Ground-state bootstrap of a soft mode with three components

On the whole of ℝ³, with ħ = 1, H = ½(p_x² + p_y² + p_z²) + V and
  V = 0.5(x² + y² + z²) − (x² + y² + z²)² − (x²y² + x²z² + y²z²) + 0.5(x² + y² + z²)³.
Bound the ground energy E₀ on both sides.

Bounds, including derived ones, are rounded outwards (lower ones down, upper ones up). Widths, growth factors and percentages come from the printed numbers, and keep two significant digits.

Expanded, V = 0.5x⁶ + 1.5x⁴y² + 1.5x⁴z² + 1.5x²y⁴ + 3x²y²z² + 1.5x²z⁴ + 0.5y⁶ + 1.5y⁴z² + 1.5y²z⁴ + 0.5z⁶ − x⁴ − 3x²y² − 3x²z² − y⁴ − 3y²z² − z⁴ + 0.5x² + 0.5y² + 0.5z². The ground state is invariant under z → −z, y → −y, x → −x, (y, z) → (z, y) and (x, y) → (y, x). The partial derivatives of V are
  V_x = 3x⁵ + 6x³y² + 6x³z² + 3xy⁴ + 6xy²z² + 3xz⁴ − 4x³ − 6xy² − 6xz² + x
  V_y = 3x⁴y + 6x²y³ + 6x²yz² + 3y⁵ + 6y³z² + 3yz⁴ − 6x²y − 4y³ − 6yz² + y
  V_z = 3x⁴z + 6x²y²z + 6x²z³ + 3y⁴z + 6y²z³ + 3z⁵ − 6x²z − 6y²z − 4z³ + z
Stationarity, ⟨[H, O]⟩ = 0, gives
  O = xp_x: ⟨p_x²⟩ = 3⟨x⁶⟩ + 6⟨x⁴y²⟩ + 6⟨x⁴z²⟩ + 3⟨x²y⁴⟩ + 6⟨x²y²z²⟩ + 3⟨x²z⁴⟩ − 4⟨x⁴⟩ − 6⟨x²y²⟩ − 6⟨x²z²⟩ + ⟨x²⟩
So E₀ = ⟨ε⟩, with ε = 2x⁶ + 6x⁴y² + 6x⁴z² + 6x²y⁴ + 12x²y²z² + 6x²z⁴ + 2y⁶ + 6y⁴z² + 6y²z⁴ + 2z⁶ − 3x⁴ − 9x²y² − 9x²z² − 3y⁴ − 9y²z² − 3z⁴ + x² + y² + z².

Every state has ⟨O†O⟩ ≥ 0, and the ground state also has ⟨O†[H, O]⟩ ≥ 0, as O cannot lower its energy. For O = ∂_x + W, with a polynomial W, these are ⟨P⟩ ≥ 0 and ⟨N⟩ ≥ 0, where
  P = xV_x + W² − W_x, N = ½V_xx − 2WV_x + 0.5|∇W|², and likewise in the other variables.

From below:
  O = ∂_x + 0.6x + 0.5x³ + 0.2xy² + 0.2xz²: P₁ = 3.25x⁶ + 6.2x⁴y² + 6.2x⁴z² + 3.04x²y⁴ + 6.08x²y²z² + 3.04x²z⁴ − 3.4x⁴ − 5.76x²y² − 5.76x²z² − 0.14x² − 0.2y² − 0.2z² − 0.6
  O = ∂_y + 0.6y + 0.2x²y + 0.5y³ + 0.2yz²: P₂ = 3.04x⁴y² + 6.2x²y⁴ + 6.08x²y²z² + 3.25y⁶ + 6.2y⁴z² + 3.04y²z⁴ − 5.76x²y² − 3.4y⁴ − 5.76y²z² − 0.2x² − 0.14y² − 0.2z² − 0.6
  O = ∂_z + 0.6z + 0.2x²z + 0.2y²z + 0.5z³: P₃ = 3.04x⁴z² + 6.08x²y²z² + 6.2x²z⁴ + 3.04y⁴z² + 6.2y²z⁴ + 3.25z⁶ − 5.76x²z² − 5.76y²z² − 3.4z⁴ − 0.2x² − 0.2y² − 0.14z² − 0.6
  ε − 0.5P₁ − 0.5P₂ − 0.5P₃ = 0.375x⁶ + 1.38x⁴y² + 1.38x⁴z² + 1.38x²y⁴ + 2.88x²y²z² + 1.38x²z⁴ + 0.375y⁶ + 1.38y⁴z² + 1.38y²z⁴ + 0.375z⁶ − 1.3x⁴ − 3.24x²y² − 3.24x²z² − 1.3y⁴ − 3.24y²z² − 1.3z⁴ + 1.27x² + 1.27y² + 1.27z² + 0.9
This equals 0.9 + Σ vᵀGv, where the positive pivots of G's Gaussian elimination show that it is a sum of squares:
  v = (xz², xy², x³, x), G = [0.6, 0.48, 0.39, −0.81; 0.48, 0.6, 0.39, −0.81; 0.39, 0.39, 0.375, −0.65; −0.81, −0.81, −0.65, 1.27], pivots ≈ 0.60, 0.22, 0.093, 0.0097
  v = (yz², y³, x²y, y), G = [0.6, 0.39, 0.48, −0.81; 0.39, 0.375, 0.39, −0.65; 0.48, 0.39, 0.6, −0.81; −0.81, −0.65, −0.81, 1.27], pivots ≈ 0.60, 0.12, 0.17, 0.0097
  v = (z³, y²z, x²z, z), G = [0.375, 0.39, 0.39, −0.65; 0.39, 0.6, 0.48, −0.81; 0.39, 0.48, 0.6, −0.81; −0.65, −0.81, −0.81, 1.27], pivots ≈ 0.38, 0.19, 0.17, 0.0097
Hence E₀ ≥ 0.9.

From above:
  O = ∂_x + 3.7x: N₄ = −22.2x⁶ − 44.4x⁴y² − 44.4x⁴z² − 22.2x²y⁴ − 44.4x²y²z² − 22.2x²z⁴ + 37.1x⁴ + 53.4x²y² + 53.4x²z² + 1.5y⁴ + 3y²z² + 1.5z⁴ − 13.4x² − 3y² − 3z² + 7.345
  O = ∂_y + 3.7y: N₅ = −22.2x⁴y² − 44.4x²y⁴ − 44.4x²y²z² − 22.2y⁶ − 44.4y⁴z² − 22.2y²z⁴ + 1.5x⁴ + 53.4x²y² + 3x²z² + 37.1y⁴ + 53.4y²z² + 1.5z⁴ − 3x² − 13.4y² − 3z² + 7.345
  O = ∂_z + 3.7z: N₆ = −22.2x⁴z² − 44.4x²y²z² − 44.4x²z⁴ − 22.2y⁴z² − 44.4y²z⁴ − 22.2z⁶ + 1.5x⁴ + 3x²y² + 53.4x²z² + 1.5y⁴ + 53.4y²z² + 37.1z⁴ − 3x² − 3y² − 13.4z² + 7.345
  −ε − 0.1N₄ − 0.1N₅ − 0.1N₆ = 0.22x⁶ + 0.66x⁴y² + 0.66x⁴z² + 0.66x²y⁴ + 1.32x²y²z² + 0.66x²z⁴ + 0.22y⁶ + 0.66y⁴z² + 0.66y²z⁴ + 0.22z⁶ − 1.01x⁴ − 1.98x²y² − 1.98x²z² − 1.01y⁴ − 1.98y²z² − 1.01z⁴ + 0.94x² + 0.94y² + 0.94z² − 2.2035
This equals −2.8 + Σ vᵀGv:
  v = (z², y², x², 1), G = [0.0878, 0.0866, 0.0866, −0.2165; 0.0866, 0.0878, 0.0866, −0.2165; 0.0866, 0.0866, 0.0878, −0.2165; −0.2165, −0.2165, −0.2165, 0.5965], pivots ≈ 0.088, 0.0024, 0.0018, 0.058
  v = (xz², xy², x³, x), G = [0.2314, 0.22, 0.2143, −0.5383; 0.22, 0.2314, 0.2143, −0.5383; 0.2143, 0.2143, 0.22, −0.5489; −0.5383, −0.5383, −0.5489, 1.373], pivots ≈ 0.23, 0.022, 0.017, 0.0027
  v = (yz², y³, x²y, y), G = [0.2314, 0.2143, 0.22, −0.5383; 0.2143, 0.22, 0.2143, −0.5489; 0.22, 0.2143, 0.2314, −0.5383; −0.5383, −0.5489, −0.5383, 1.373], pivots ≈ 0.23, 0.022, 0.017, 0.0027
  v = (z³, y²z, x²z, z), G = [0.22, 0.2143, 0.2143, −0.5489; 0.2143, 0.2314, 0.22, −0.5383; 0.2143, 0.22, 0.2314, −0.5383; −0.5489, −0.5383, −0.5383, 1.373], pivots ≈ 0.22, 0.023, 0.017, 0.0027
Hence E₀ ≤ 2.8.

Give weight 1 to x, y and z and weight 3 to each momentum. Both conditions, for all O up to a total weight, and stationarity, for products of two such O, form a semidefinite program in the moments. Its least and greatest ⟨H⟩ bound E₀, and its duals are checked exactly. The width between the bounds is relative to the zero-point energy, E₀ − min V ≈ 1.86.

constraints | free moments | lower | upper | width | seconds
⟨V⟩ with position moments only | 6 | −0.5667 | none | — | 0.03
weight 3, without ⟨O†[H, O]⟩ ≥ 0 | 6 | 0.97 | none | — | 0.08
weight 3 (23 operators) | 8 | 0.97 | 2.44 | 0.79 | 0.09
weight 4 (47 operators) | 16 | 1.12 | 1.57 | 0.24 | 0.2
weight 5 (86 operators) | 26 | 1.278 | 1.330 | 0.028 | 0.4
weight 6 (150 operators) | 40 | 1.28878 | 1.2924 | 0.0019 | 0.8
weight 7 (249 operators) | 61 | 1.2895887 | 1.2895997 | 5.9×10⁻⁶ | 2
weight 8 (393 operators) | 88 | 1.28959241 | 1.28959255 | 7.5×10⁻⁸ | 9

Trial states give E₀ ≤ 1.341 (Hartree product) and E₀ ≤ 1.289610 (24 oscillator states a variable). The bootstrap's upper bound passes the first at weight 5.

With constraints left out at weight 6, each bound's distance from the opposite end of the best interval, [1.28959241, 1.28959255], grows by the factor in brackets:

restriction | lower | upper
momenta appear in no product | 1.244 (×56) | 2.39 (×390)
no product of two momenta | 1.2883 (×1.6) | 1.2935 (×1.4)
no O above weight 3 mixes variables | 1.08 (×260) | 2.24 (×340)
⟨O†O⟩ only without momenta | 0.76 (×650) | 1.62 (×120)
⟨O†[H, O]⟩ ≥ 0 only to weight 5, stationarity kept | 1.278 (×14) | 1.2981 (×3.0)

The same constraints bound other means. The further columns are uncertified.

mean of | certified at weight 6 | a loose optimum at weight 3, without ⟨O†[H, O]⟩ ≥ 0 | Hartree product state
x² | [0.3508, 0.3521] | 0.3645 | 0.33
x²y² | [0.11026, 0.11110] | 0.15 | 0.11
x⁴ | [0.3112, 0.3124] | 0.3584 | 0.28
p_x² | [0.7905, 0.7928] | 0.71 | 0.81

The loose optimum has ⟨x⁴⟩/⟨x²⟩² = 2.70, while the true ratio is in [2.510, 2.539]. A Gaussian with variances 0.29, 0.29 and 0.29 gives E₀ ≤ 1.495, above the best upper bound by 11% of the zero-point energy. The harmonic approximation min V + ½Σω, with min V ≈ −0.567 and ω ≈ 1.44, 1.44, 3.56, gives 2.653, which is provably too high.